Bosons with density-assisted hopping on the four-dimensional hypercubic lattice at filling 1

Each site of the infinite four-dimensional hypercubic lattice holds any number of bosons, n = b†b. A site has 8 neighbours.
H = −Σ_⟨ij⟩ K_ij + Σ u_i, with K_ij = b_i†b_j + 0.1b_i†(n_i + n_j)b_j + h.c. and u = 5n(n − 1).
Bound e, the lowest energy per site at mean density ⟨n⟩ = 1.

Bounds are rounded outwards (lower ones down, upper ones up). Gaps come from the printed numbers.

Anderson's bound writes H as a sum of overlapping cluster Hamiltonians h, each at least its lowest level. A chemical potential handles the density: replacing u by v = u + 2.1n shifts e by 2.1. Each h conserves N = Σ n, so small N can be diagonalized (levels at or near the minimum are rounded down, to certified floors). For the tail of large N, h is bounded by a sum of one-site floors, since K_ij ≤ κ_i + κ_j with κ = 0.9n + 0.2n².
A bond has h = −K₁₂ + (1/8)(v₁ + v₂). On |1, 1⟩, |2, 0⟩ (symmetrized) it is [0.525, −2.2; −2.2, 1.775]. For N = 0…4 the lowest levels are 0, −0.738, −1.1371, −1.125, −0.701. For whole n the floor is 0.425n² − 1.2625n ≥ n − 2.9625 on each end, so h ≥ N − 5.925, which is at least −0.925 from N = 5 on. So e ≥ −2.1 + 4 × (−1.1371) ≥ −6.649.

For the star of bonds around a site, let h be 0.53u + 1.36n at the centre, plus the mean of 0.47u + 1.9n − 4K over its 8 neighbours. For N = 0…11 the lowest levels are 0, −0.723, −1.235, −1.633, −1.947, −2.19, −2.368, −2.486, −2.5436, −2.5429, −2.484, −2.365, and none is below −2.189 from there to N = 22. For whole n the floor is 1.85n² − 4.89n ≥ 0.6n − 3.64 on the centre and 0.19375n² − 0.50625n ≥ 0.6n − 1.575 on each of 8 tips, so h ≥ 0.6N − 16.24, which is at least −2.44 from N = 23 on. The stars add up to H with u replaced by u + 3.26n, so e ≥ −3.26 − 2.5436 ≥ −5.804.

Trial states bound e from above. The best Gutzwiller product of one-site states that was found has probabilities P(0), P(1), … ≈ 0.267, 0.501, 0.200, 0.030, 0.002, <0.001, … with |⟨b⟩| = 0.97. From its unrounded amplitudes, on-site energy 3.051 and hopping −8.64 give e ≤ −5.589. Products of clusters of 2 sites, holding 1/8 of the bonds, give −5.593. Those of 4 sites, holding 1/4 of the bonds, give −5.597.

In the table, a cluster's bonds first have equal weights within a class, each with its share of its ends. Then each u, n and bond gets its own weight. The chemical potential is optimized for every entry. Sectors up to the listed N are certified one by one, on symmetric states, which hold the lowest level by Perron–Frobenius. Gaps from the reweighted bounds to −5.597 are relative to T = 8.63, the size of the hopping energy in the cluster product.
clusters | sites | N ≤ | states in the largest sector | e ≥ (equal) | e ≥ (reweighted) | gap | seconds
bonds | 2 | 24 | 13 | −6.649 | −6.649 | 12% | 0.05
4-rings | 4 | 10 | 47 | −6.107 | −6.107 | 5.9% | 0.04
stars | 9 | 22 | 3262 | −5.806 | −5.803 | 2.4% | 1

Once averaged over the lattice's symmetries, a state has the same ⟨n⟩, ⟨u⟩ and ⟨K⟩ throughout each class, and reweighting exploits that. The optimum of the equally weighted stars has these uncertified averages:
part | averages | its best share of the class's u or K
α: 1 site of degree 8 | ⟨n⟩ = 1.00, ⟨u⟩ = 2.88 | 0.53
β: 8 sites of degree 1 | ⟨n⟩ = 1.00, ⟨u⟩ = 2.74 | 0.47
8 bonds α–β | ⟨K⟩ = 2.15 | 1.00
After reweighting, ⟨u⟩ = 2.81 on sites and ⟨K⟩ = 2.15 on bonds. Leaving the weights of n or of u unoptimized gives −5.804 or −5.806. With all weights free, also making equivalent sites agree on every P(n) up to n = 4 adds nothing visible. At the reweighted optimum (−5.803) the 9-site cluster has N = 9, and P(n) ≈ 0.253, 0.522, 0.199, 0.025, 0.001, <0.001, … on a site of degree 8, against 0.266, 0.502, 0.200, 0.030, 0.002, <0.001, … in the cluster product. Thus −5.803 ≤ e ≤ −5.597.

With the hopping scaled by s, using reweighted stars:
s | e ≥ | Gutzwiller e ≤ | its largest |⟨b⟩|
1/4 | −0.287 | −0.104 | 0.60
1/2 | −1.745 | −1.543 | 0.89
3/4 | −3.695 | −3.480 | 0.94
5/4 | −7.989 | −7.784 | 0.98
As e is concave in s, the true hopping energy at s = 1 is at least (−7.989 + 5.597)/0.25 = −9.568 and at most (−5.597 + 1.745)/0.5 = −7.704.